Ising model on the stacked kagome lattice, with J₁, J₁′, J₂ and Y

The infinite stacked kagome lattice consists of the integer points (x, y, z) with x and y not both even, with metric R² = x² + xy + y² + z². Each site has a spin σ = ±1, and H = Σ J σᵢσⱼ + Σ Y σᵢσⱼσₖσₗ, counting each pair once, with couplings labelled by symmetry class. Y acts on every image of the square (1,0,0), (0,1,0), (1,0,1), (0,1,1) (2 per site).

class | R² | example | pairs per site
1 | 1 | (1,0,0) to (0,1,0), Δz = 0 | 2
1′ | 1 | (1,0,0) to (1,0,1), Δz = ±1 | 1
2 | 2 | (0,1,0) to (1,0,1) | 4

Bound the ground-state energy per site, E₀, for (J₁, J₁′, J₂, Y) = (6, 1, −4, 1), (6, −3, 2, 1) and (4, 1, −1, −1).

With spatial averages C = ⟨σᵢσⱼ⟩ and U = ⟨σᵢσⱼσₖσₗ⟩, the energy per site is E = 2J₁C₁ + J₁′C₁′ + 4J₂C₂ + 2YU. An inequality that holds in every state of a small cluster can be averaged over all the cluster's symmetry images. That makes it a linear constraint on these moments in any configuration, periodic or not. Below, a, b, c, … are the values on a cluster's sites, in order, and brackets give the classes of their pairs. Each step adds a constraint that the last optimum violates, and minimizes E again. The steps were picked from a wider search, with the final certificate known.

For (6, 1, −4, 1), E = 12C₁ + C₁′ − 16C₂ + 2U. Term by term, E ≥ −31 at the moments (C₁, C₁′, C₂, U) = (−1, −1, 1, −1).
On the triangle a (1,0,0), b (0,1,0), c (1,1,1) [ab in class 1; ac, bc in 2], ⟨(a+b−c)²⟩ = 3 + 2C₁ − 4C₂ ≥ 1, as the sum is odd, so L₁ = 1 + C₁ − 2C₂ ≥ 0. It was −2 at the last optimum; now linear programming gives E ≥ −15 at (−1, −1, 0, −1).
On the equilateral triangle a (1,0,0), b (0,1,0), c (1,1,0) [all pairs in class 1], (a+b+c)² ≥ 1 gives L₂ = 1 + 3C₁ ≥ 0. It was −2; now E ≥ −37/3 at (−1/3, −1, 1/3, −1).
On the square a (1,0,0), b (0,1,0), c (1,0,1), d (0,1,1) [ab, cd in 1; ac, bd in 1′; ad, bc in 2; abcd in U], ⟨(1−a)(1+b)(1−c)(1+d) + (1+a)(1−b)(1+c)(1−d)⟩ = 2 − 4C₁ + 4C₁′ − 4C₂ + 2U, so L₃ = 1 − 2C₁ + 2C₁′ − 2C₂ + U ≥ 0. It was −2; now E ≥ −34/3 at (−1/3, 0, 1/3, −1).
On the sites of L₃, ⟨(1−a)(1−b)(1+c)(1+d) + (1+a)(1+b)(1−c)(1−d)⟩ = 2 + 4C₁ − 4C₁′ − 4C₂ + 2U, so L₄ = 1 + 2C₁ − 2C₁′ − 2C₂ + U ≥ 0. It was −4/3; now E ≥ −31/3 at (−1/3, −1/3, 1/3, −1/3).
The certificate is E + 31/3 = 6L₁ + (7/3)L₂ + (5/4)L₃ + (3/4)L₄, in which no term is negative. From above, a search of periodic cells suggests σ = +1 only at (0,1,0), (1,1,1), with periods (2,0,0), (0,2,0), (0,0,2) (6-site cell). Per cell 8 of 12, 4 of 6 and 8 of 24 pairs are antiparallel, which matches the optimum, so E₀ = −31/3.
Relative to the ordering energy (a uniformly random configuration’s energy minus this one’s), 31/3, the gap went 200%, 45%, 19%, 9.7%, 0, and dropping one constraint reopens it to 77% (L₁), 45% (L₂), 19% (L₃) or 9.7% (L₄). For general couplings the multipliers are −2J₂ − 2Y on L₁, (2J₁ + J₁′ + 2J₂ + 2Y)/3 on L₂, (J₁′ + 4Y)/4 on L₃ and (4Y − J₁′)/4 on L₄. Varying J₂ alone, the proof holds for −15/2 ≤ J₂ ≤ −1. Below −15/2 the structure is beaten by σ = +1 everywhere, with moments (1, 1, 1, 1).

For (6, −3, 2, 1), E = 12C₁ − 3C₁′ + 8C₂ + 2U. With L₁ to L₄, E ≥ −16 at (−1/3, 2/3, −1, −1).
On the sites of L₁, (a+b+c)² ≥ 1 gives L₅ = 1 + C₁ + 2C₂ ≥ 0. It was −4/3; now E ≥ −26/3 at (−1/3, 0, −1/3, −1).
On the sites of L₃, ⟨(1−a)(1−b)(1−c)(1−d) + (1+a)(1+b)(1+c)(1+d)⟩ = 2 + 4C₁ + 4C₁′ + 4C₂ + 2U, so L₆ = 1 + 2C₁ + 2C₁′ + 2C₂ + U ≥ 0. It was −4/3; now E ≥ −25/3 at (−1/3, 1/3, −1/3, −1/3).
The certificate is E + 25/3 = (5/6)L₂ + (7/4)L₄ + (11/2)L₅ + (1/4)L₆. Take σ = −1 only at (1,0,0), (0,1,0), (1,0,1), with periods (2,0,0), (0,2,0), (0,0,2) (6-site cell). Per cell 8 of 12, 2 of 6 and 16 of 24 pairs are antiparallel, which matches the optimum, so E₀ = −25/3.
Relative to the ordering energy, 25/3, the gap went 92%, 4.0%, 0, and dropping one constraint reopens it to 20% (L₂), 40% (L₄), 88% (L₅) or 4.0% (L₆). As U = −1/3 − (2/3)L₂ + (1/2)L₄ + (1/2)L₆, any configuration within ε of E₀ has −1/3 − (4/5)ε ≤ U ≤ −1/3 + 2ε.

For (4, 1, −1, −1), E = 8C₁ + C₁′ − 4C₂ − 2U. With L₁ to L₆, E ≥ −7 at (−1/3, −1, 1/3, 1).
The certificate is E + 7 = 2L₁ + 2L₂ + (1 + C₁′) + 2(1 − U). Take σ = −1 only where x + y + z ≡ 0 mod 2 (6-site cell). Per cell 8 of 12, 6 of 6 and 8 of 24 pairs are antiparallel, which matches the optimum, so E₀ = −7.
Relative to the ordering energy, 7, dropping one constraint reopens the gap to 29% (L₁) or 43% (L₂). For general couplings the multipliers are −2J₂ on L₁, (2J₁ + 2J₂)/3 on L₂, J₁′ on (1 + C₁′) and −2Y on (1 − U). Varying J₂ alone, the proof holds for −4 ≤ J₂ ≤ 0.

The searches whose results were kept took 0.9 s.